Bounds on ground-state correlations in the extended Hubbard model on the triangular bilayer at n = 1

Spin-½ electrons move on an infinite two-dimensional lattice with sites A and B in each cell. Each cell's bonds, with the far end's cell offset in brackets, are of two types:
  α: A–A(1,0), B–B(1,0), A–A(0,1), B–B(0,1), A–A(1,1), B–B(1,1)
  β (between the layers): A–B
Each site has seven bonds.

  H = Σ_bonds [−t T_ij + V q_i q_j] + Σ_sites (U/2) q_i²,

with T_ij = Σ_σ (c†_iσ c_jσ + h.c.) and q_i = n_i − 1. Here t = 1, V = 3 and U = 10. There is n = 1 electron per site, and e is the ground-state energy per site. What can be proved about ⟨q(A00)²⟩ and ⟨S(A00)·S(A01)⟩, with S_i the spin at i, and about other local means, in any ground state averaged over the translations and point symmetries of H? Sites are named by position, so B10 is site B of cell (1,0).

Bounds and proved ranges are rounded outwards (lower ends down, upper ends up). Percentages and ratios come from the printed numbers.

Averaging also over spin rotations changes none of the means bounded here. The state's expectation values (moments) have the given density, and obey four more kinds of constraint. Minimizing and maximizing a mean over all symmetric moments that do so is a semidefinite program, whose dual certifies the range.

Positivity: ⟨O†O⟩ ≥ 0 for every O on one bond, and for all linear combinations of the following. Operators are taken from windows: those of radius 0 to 2, counted in bonds, around the site A00 hold 1, 8 and 26 sites. The largest supplies c_i; b_i. That of radius 1 supplies S_i; {n_i, n_i²}; c_i c_i; c†_i c_j; c_i c_j; q_i c_j; S_i c_j; c†_i c_j c_j; S_i S_j. Here a pair i, j is a bond; b_iσ = (2n_i,−σ − 1)c_iσ. Adjoints and all spin components are included. Positivity is also imposed for all O on the sites A00 B00 A01 B01. These involve 707 moments and give e ≥ −1.889.

Energy: a ground state lies below every trial state. Uncorrelated sites, filled at random so as to minimize just the on-site terms, have energy 0. A Hartree–Fock state in a tripled cell (local spins up to 0.45, hardly any net spin, densities that differ by up to 1.82 on equivalent sites) gives e ≤ −1.151. Separate strips holding 5/7 of the bonds, in matrix-product states of bond dimension 50, give e ≤ −0.561. So the moments' energy is held below −1.151.

Stationarity: ⟨[H, O]⟩ = 0 for every number-conserving O. A search among O of low degree gave two independent equations with no new moments, raising the bound to −1.861.

Stability: the state is a ground state of H − μN for some chemical potential μ, so ⟨O†[H − μN, O]⟩ ≥ 0. This is imposed for linear combinations of one-site operators from the window of radius 1. Since μ is unknown, they have to conserve N. For Hermitian O it is the sum rule ⟨[O, [H, O]]⟩ ≥ 0:
  O = q(A00) gives ⟨T(A00,B00)⟩ + 6⟨T(A00,A01)⟩ ≥ 0.

The table has the proved ranges as constraints are added, and then as some are weakened again.
constraints | ⟨q(A00)²⟩ | ⟨S(A00)·S(A01)⟩ | seconds
single bonds and energy | 0.006 to 1.000 | −0.746 to 0.228 | <0.1
positivity and energy | 0.117 to 0.996 | −0.205 to 0.127 | 7
+ stationarity | 0.146 to 0.979 | −0.200 to 0.124 | 7
+ stability | 0.146 to 0.979 | −0.200 to 0.124 | 8
no energy ceiling | 0.000 to 1.000 | −0.235 to 0.250 | 6
no energy ceiling and no stability | 0.000 to 1.000 | −0.235 to 0.250 | 5
For ⟨q(A00)²⟩, stationarity narrows the range by 5.2%. With no ceiling it is 1.2 times as wide. For ⟨S(A00)·S(A01)⟩, stationarity narrows the range by 2.4%. With no ceiling it is 1.5 times as wide.

With all constraints, and P_ij = c†_i↑ c†_i↓ c_j↓ c_j↑ + h.c., the proved ranges are these, beside uncertified values.
mean | bonds apart | proved range | best trial state
⟨q(A00)²⟩ | 0 | 0.146 to 0.979 | 0.639
⟨T(A00,A01)⟩ | 1 | 0.011 to 0.685 | 0.246
⟨T(A00,B00)⟩ | 1 | −0.675 to 1.599 | 0.366
⟨T(B00,A01)⟩ | 2 | −0.348 to 0.298 | −0.012
⟨S(A00)·S(A01)⟩ | 1 | −0.200 to 0.124 | −0.001
⟨S(A00)·S(B00)⟩ | 1 | −0.551 to 0.185 | −0.081
⟨S(A01)·S(A10)⟩ | 2 | −0.295 to 0.250 | 0.068
⟨S(B00)·S(A01)⟩ | 2 | −0.394 to 0.203 | −0.005
⟨S(A00)·S(A20)⟩ | 2 | −0.582 to 0.250 | 0.005
⟨q(A00) q(A01)⟩ | 1 | −0.478 to −0.024 | −0.286
⟨q(A00) q(B00)⟩ | 1 | −0.967 to 0.125 | −0.568
⟨q(A01) q(A10)⟩ | 2 | −0.193 to 0.969 | 0.550
⟨q(A00) q(A20)⟩ | 2 | −0.564 to 0.610 | −0.275
⟨q(B00) q(A01)⟩ | 2 | −0.165 to 0.492 | 0.275
⟨P(A00,A01)⟩ | 1 | −0.187 to 0.258 | 0.005
⟨P(A00,B00)⟩ | 1 | −0.515 to 0.538 | 0.018

The sign of the spin correlation is left open for ⟨S(A00)·S(A01)⟩, ⟨S(A00)·S(B00)⟩, ⟨S(A01)·S(A10)⟩, ⟨S(B00)·S(A01)⟩ and ⟨S(A00)·S(A20)⟩. The energy itself is known to 62% of the 1.151 gained over the uncorrelated sites: −1.861 ≤ e ≤ −1.151.